Free energy of the Ising antiferromagnet in a field on the square-kagome lattice

The infinite square-kagome lattice has sites A to F in each cell (x,y). The bonds are A–B, A–C, A–D, A–F(0,−1), B–C(1,0), B–E, B–F(0,−1), C–D, C–E(−1,0), D–E, D–F, E–F and their translates, where a bare letter means cell 0. Each site has a spin + or −, and δᵢⱼ is 1 for equal spins and 0 otherwise, while uᵢ is 1 for + and 0 for −. The Boltzmann weight has a factor (2/3)^δᵢⱼ for each bond and 5^uᵢ for each site. Up to a shift of the energy's zero, that is H = −ΣJσᵢσⱼ − hΣσᵢ with βJ = −0.203 and βh = 0.805. Z sums these weights on a box of N sites with free boundaries. Bound p = lim (ln Z)/N, which is −βf per site.

Bounds are rounded outwards (lower ones down, upper ones up). Gaps and percentages come from the printed numbers.

Give the states +, − independent probabilities (5/7, 2/7) on every site. By Gibbs–Bogoliubov, p is at least any state's entropy plus its mean log weight, here 0.5983 + (58/49) ln(2/3) + (5/7) ln 5, so p ≥ 1.2679.

Order the sites by y, then x, then letter, and write the weight as a product of one factor W per site, which depends on that site and on a few earlier ones, its shield. Summing over the last site turns its W into a number R(shield), and so on backwards, so each site multiplies Z by between min R and max R. Moving a positive factor from some sites in one W to their translates in another leaves p unchanged, and can make R more even. Each site is numbered 0, and its shield 1, 2, … is the first k of its list, but always includes those before the semicolon, with which it interacts.
A: F(0,−1); B(−1,0), E(−1,0), F(1,−1), F(−1,0), F(2,−1), F(−2,0)
B: A, F(0,−1); F(1,−1), B(−1,0), E(−1,0), F(2,−1), F(−1,0)
C: A, E(−1,0), B(−1,0); B, F(1,−1), F(−1,0), F(2,−1)
D: C, A; B, F(1,−1), F(−1,0), F(2,−1), F(−2,0)
E: D, B; F(1,−1), F(−1,0), F(2,−1), F(−2,0), F(3,−1)
F: E, D; F(−1,0), F(1,−1), F(−2,0), B, F(2,−1)

With nothing moved, only the sites that interact with site 0 matter.
A: W = (2/3)^δ₀₁ · 5^u₀, so R(+) = 10/3 + 1 = 13/3, R(−) = 5 + 2/3 = 17/3.
B: W = (2/3)^(δ₀₁ + δ₀₂) · 5^u₀, so R(++) = 20/9 + 1 = 29/9, R(+−) = R(−+) = 10/3 + 2/3 = 4, R(−−) = 5 + 4/9 = 49/9.
C: W = (2/3)^(δ₀₁ + δ₀₂ + δ₀₃) · 5^u₀, so R(+++) = 40/27 + 1 = 67/27, R(++−) = R(+−+) = R(−++) = 20/9 + 2/3 = 26/9, R(+−−) = R(−+−) = R(−−+) = 10/3 + 4/9 = 34/9, R(−−−) = 5 + 8/27 = 143/27.
D: W = (2/3)^(δ₀₁ + δ₀₂) · 5^u₀, so R(++) = 20/9 + 1 = 29/9, R(+−) = R(−+) = 10/3 + 2/3 = 4, R(−−) = 5 + 4/9 = 49/9.
E: W = (2/3)^(δ₀₁ + δ₀₂) · 5^u₀, so R(++) = 20/9 + 1 = 29/9, R(+−) = R(−+) = 10/3 + 2/3 = 4, R(−−) = 5 + 4/9 = 49/9.
F: W = (2/3)^(δ₀₁ + δ₀₂) · 5^u₀, so R(++) = 20/9 + 1 = 29/9, R(+−) = R(−+) = 10/3 + 2/3 = 4, R(−−) = 5 + 4/9 = 49/9.
Hence 13/3 × 29/9 × 67/27 × 29/9 × 29/9 × 29/9 ≤ e^(6p) ≤ 17/3 × 49/9 × 143/27 × 49/9 × 49/9 × 49/9, and 1.175 ≤ p ≤ 1.697.

At k = 1, move factors from 1 of B to 0 of A; 2 of B to 0 of F; 1 of C to 0 of A; 3 of C to 0 of B; 2 of C to 0 of E; 2 of D to 0 of A; 2 of E to 0 of B; 1 of E to 0 of D; 2 of F to 0 of D and 1 of F to 0 of E.
A: W = (2/3)^δ₀₁ · 5^u₀ · (4/5)^u₀ · (7/9)^(2u₀), so R(+) = 392/243 + 1 = 635/243, R(−) = 196/81 + 2/3 = 250/81.
B: W = (2/3)^(δ₀₁ + δ₀₂) · 5^u₀ · (5/4)^(u₁ + u₂) · (7/9)^u₀ · (5/6)^u₀, so R(++) = 2.2505 + 1.5625 = 3.813, R(+−) = R(−+) = 2.701 + 0.833 = 3.534, R(−−) = 3.241 + 0.444 = 3.685.
C: W = (2/3)^(δ₀₁ + δ₀₂ + δ₀₃) · 5^u₀ · (9/7)^(u₁ + u₂ + u₃), so R(+++) = 1080/343 + 729/343 = 1809/343, R(++−) = R(+−+) = R(−++) = 180/49 + 54/49 = 234/49, R(+−−) = R(−+−) = R(−−+) = 30/7 + 4/7 = 34/7, R(−−−) = 5 + 8/27 = 143/27.
D: W = (2/3)^(δ₀₁ + δ₀₂) · 5^u₀ · (9/7)^u₂ · (5/6)^u₀ · (4/5)^u₀, so R(++) = 40/21 + 9/7 = 67/21, R(+−) = 20/9 + 2/3 = 26/9, R(−+) = 20/7 + 6/7 = 26/7, R(−−) = 10/3 + 4/9 = 34/9.
E: W = (2/3)^(δ₀₁ + δ₀₂) · 5^u₀ · (7/9)^u₀ · (6/5)^(u₁ + u₂) · (4/5)^u₀, so R(++) = 448/225 + 36/25 = 772/225, R(+−) = R(−+) = 112/45 + 4/5 = 148/45, R(−−) = 28/9 + 4/9 = 32/9.
F: W = (2/3)^(δ₀₁ + δ₀₂) · 5^u₀ · (4/5)^(u₀ − u₁ − u₂), so R(++) = 25/9 + 25/16 = 625/144, R(+−) = R(−+) = 10/3 + 5/6 = 25/6, R(−−) = 4 + 4/9 = 40/9.
Hence, rounding outwards, 635/243 × 3.533 × 234/49 × 26/9 × 148/45 × 25/6 ≤ e^(6p) ≤ 250/81 × 3.814 × 143/27 × 34/9 × 32/9 × 40/9, and 1.244 ≤ p ≤ 1.371.

Next, arbitrary moved factors are optimized for each side separately, the lower one by a local search. The upper bound is then the Markov entropy decomposition, which replaces the entropy per site by that of a site given its shield. Gaps are relative to Δ = p − 1.0924, the gain over uniformly random states, which is 0.200 at the midpoint of the best bounds.
k | shield states | p ≥ | p ≤ | gap/Δ | time
1 | 26 | 1.287 | 1.298 | 5.5% | 0.2 s
2 | 28 | 1.2887 | 1.2978 | 4.6% | 0.2 s
3 | 48 | 1.29158 | 1.29244 | 0.43% | 0.2 s
4 | 96 | 1.29206 | 1.29219 | 0.065% | 0.2 s
5 | 192 | 1.2921085 | 1.2921142 | 0.0029% | 0.3 s
6 | 384 | 1.2921102 | 1.2921118 | 0.00080% | 0.4 s
7 | 768 | 1.292110724 | 1.292110755 | 1.6×10⁻⁵% | 1 s

The Bethe approximation, 1.2946, lies 1.2% of Δ above the best upper bound. At k = 6, the upper bound is 1.697 with nothing moved, 1.3221 with one-site factors, 1.292307 with pairs, 1.2921126 with triples and 1.2921118 with four-site factors, as with all factors.

The local distribution that attains the k = 7 upper bound has, uncertified, ⟨δᵢⱼ⟩ = 0.525 and ⟨uᵢ⟩ = 0.702, against 0.592 and 0.714 in the product state. With the weight 5^(uᵢ) changed to w^(uᵢ), the bounds on p are these.
w | product state ≥ | k = 6 ≥ | k = 6 ≤
2 | 0.667 | 0.7005250 | 0.7005297
3 | 0.919 | 0.9494533 | 0.9494565
4 | 1.111 | 1.1384981 | 1.1385004
5 | 1.267 | 1.2921102 | 1.2921118
6 | 1.400 | 1.4220648 | 1.4220660
8 | 1.616 | 1.63506081 | 1.63506142
15 | 2.121 | 2.13260265 | 2.13260277